One electron on the bare nuclei of C₃H₃FS (SMILES C#CC(F)S)

The 8 nuclei of C₃H₃FS are fixed by this idealized Z-matrix, in bohr and degrees:
C1
C2 C1 2.25
C3 C2 2.75 C1 180
F4 C3 2.55 C2 108
S5 C3 3.4 C2 112 F4 120
H6 C1 2 C2 180
H7 C3 2.05 C2 111 F4 −120
H8 S5 2.55 C3 95 C2 −65
One nonrelativistic electron in ℝ³ has H = −½Δ − Σ Zᵢ/rᵢ in atomic units. We enclose the deepest levels of this ion, C₃H₃FS⁴⁵⁺.

Bounds are rounded outwards (lower ones down, upper ones up). Percentages come from the printed numbers.

Near a nucleus Z, the other 7 attract by Φ + U₁ + U₂ + …, where the multipole Uₗ has the angular mean square (Mₗrˡ)²/(2l+1), so M₁ is the field. Its 1s level should be near e = −Z²/2 − Φ. Distances are shown rounded, but all sums use them unrounded.
F4: Φ = 6/6.28 + 6/4.29 + 6/2.55 + 16/4.87 + 1/8.16 + 1/3.77 + 1/4.996 ≈ 8.583, so e ≈ −49.083. The fields, 0.92 from C3, 0.68 from S5, 0.33 from C2, 0.15 from C1 and 3 more, combine to M₁ = 1.92; M₂ = 0.469 and M₃ = 0.143.
S5: Φ = 6/7.02 + 6/5.11 + 6/3.4 + 9/4.87 + 1/8.85 + 1/4.46 + 1/2.55 ≈ 6.371, so e ≈ −134.371. The fields, 0.52 from C3, 0.38 from F4, 0.23 from C2, 0.15 from H8 and 3 more, combine to M₁ = 1.22; M₂ = 0.222 and M₃ = 0.060.

Cutting space into disjoint balls and their exterior, with Neumann conditions, lowers every level. For a nucleus alone in a ball of radius d, the slopes of hydrogen's regular s and p solutions at Zd give floors, in units of Z²: S (d = 0.9) has its first two levels above −0.501×256 and −0.127×256; F (d = 1.1) has its first two levels above −0.501×81 and −0.142×81; C (d = 0.7) has no level under −0.522×36; H (d = 0.6) has no level under −2.557. In S5's ball the others attract by at most Σ Z/(distance − 0.9) ≈ 6/6.12 + 6/4.21 + 6/2.5 + 9/3.97 + 1/7.95 + 1/3.56 + 1/1.65, which rounds up to 8.1. The exterior's potential is harmonic, so it is lowest on some ball's surface. For each ball, here are that attraction, the floors under its first two levels, and the floor under the potential on its surface.
ball | others | first | second | surface
C1 | 10.6 | −29.4 | – | −19.2
C2 | 13.8 | −32.6 | – | −22.4
C3 | 16.3 | −35.1 | – | −24.9
F4 | 12.2 | −52.8 | −23.8 | −20.4
S5 | 8.1 | −136.4 | −40.7 | −25.9
H7 (the worst H) | 14.4 | −17.0 | – | −16.1
So at most 2 levels lie under ρ = −40.7, set by S5's second level, and the ground energy is at least −136.4, against −1058 for the united atom. The balls tried give no ρ a full hartree above the 1s levels of C, so those aren't enclosed.

With that count, Temple's lower bound lies about σ²/(−40.7 − e) under the energy of a trial function with variance σ². A plain 1s has σ² ≈ M₁²/Z² + 9M₂²/2Z⁴ + 45M₃²/Z⁶. The factor 1 + Σ Uₗ(1/(lZ²) + r/((l+1)Z)), over l ≤ L, cancels those multipoles and gains about 9M₁²/4Z⁴ + 15M₂²/2Z⁶ + 525M₃²/8Z⁸.
F4: σ² ≈ 1.92²/81 + 0.469²/1458 + 0.143²/11810 ≈ 0.046, and with every remainder bounded it is at most 0.046, costing 0.046/8.38 = 0.0055. Polarizing gains 0.0013 + 3.1×10⁻⁶ + 3.1×10⁻⁸, and leaves σ² ≤ 0.00022, 1.5×10⁻⁵, 1.2×10⁻⁵ for L = 1, 2, 3.
S5: σ² ≈ 1.22²/256 + 0.222²/14564 + 0.060²/372827 ≈ 0.0058, and with every remainder bounded it is at most 0.0059, costing 0.0059/93.7 = 6.3×10⁻⁵. Polarizing gains 5.1×10⁻⁵ + 2.2×10⁻⁸ + 5.5×10⁻¹¹, and leaves σ² ≤ 3.8×10⁻⁶, 3.0×10⁻⁸, 2.0×10⁻⁸ for L = 1, 2, 3.

Lehmann's method treats the 2 functions together: if (H−λ)(H−ρ) is negative on the span of m of them, m levels lie between λ and ρ. Terms between sites are bounded by Cauchy–Schwarz. This and Ritz's upper bounds take 0.2 s of interval arithmetic. The table has each level's enclosure without polarization, its widths before rounding as L grows, and the best enclosure.
level | near | L=0 | widths at L=1, 2, 3 | best | width/Φ
1 | S5 | [−134.370971, −134.370907] | 4×10⁻⁸, 3×10⁻¹⁰, 2×10⁻¹⁰ | [−134.370959029, −134.370959027] | 3×10⁻⁸%
2 | F4 | [−49.0881, −49.0826] | 3×10⁻⁵, 2×10⁻⁶, 1×10⁻⁶ | [−49.083907, −49.083904] | 3×10⁻⁵%

To more digits F4's e is in [−49.0826415, −49.0826414], so level 2 lies between 0.00126 and 0.00127 below it. The balls' −136.4 was 1.5% too low.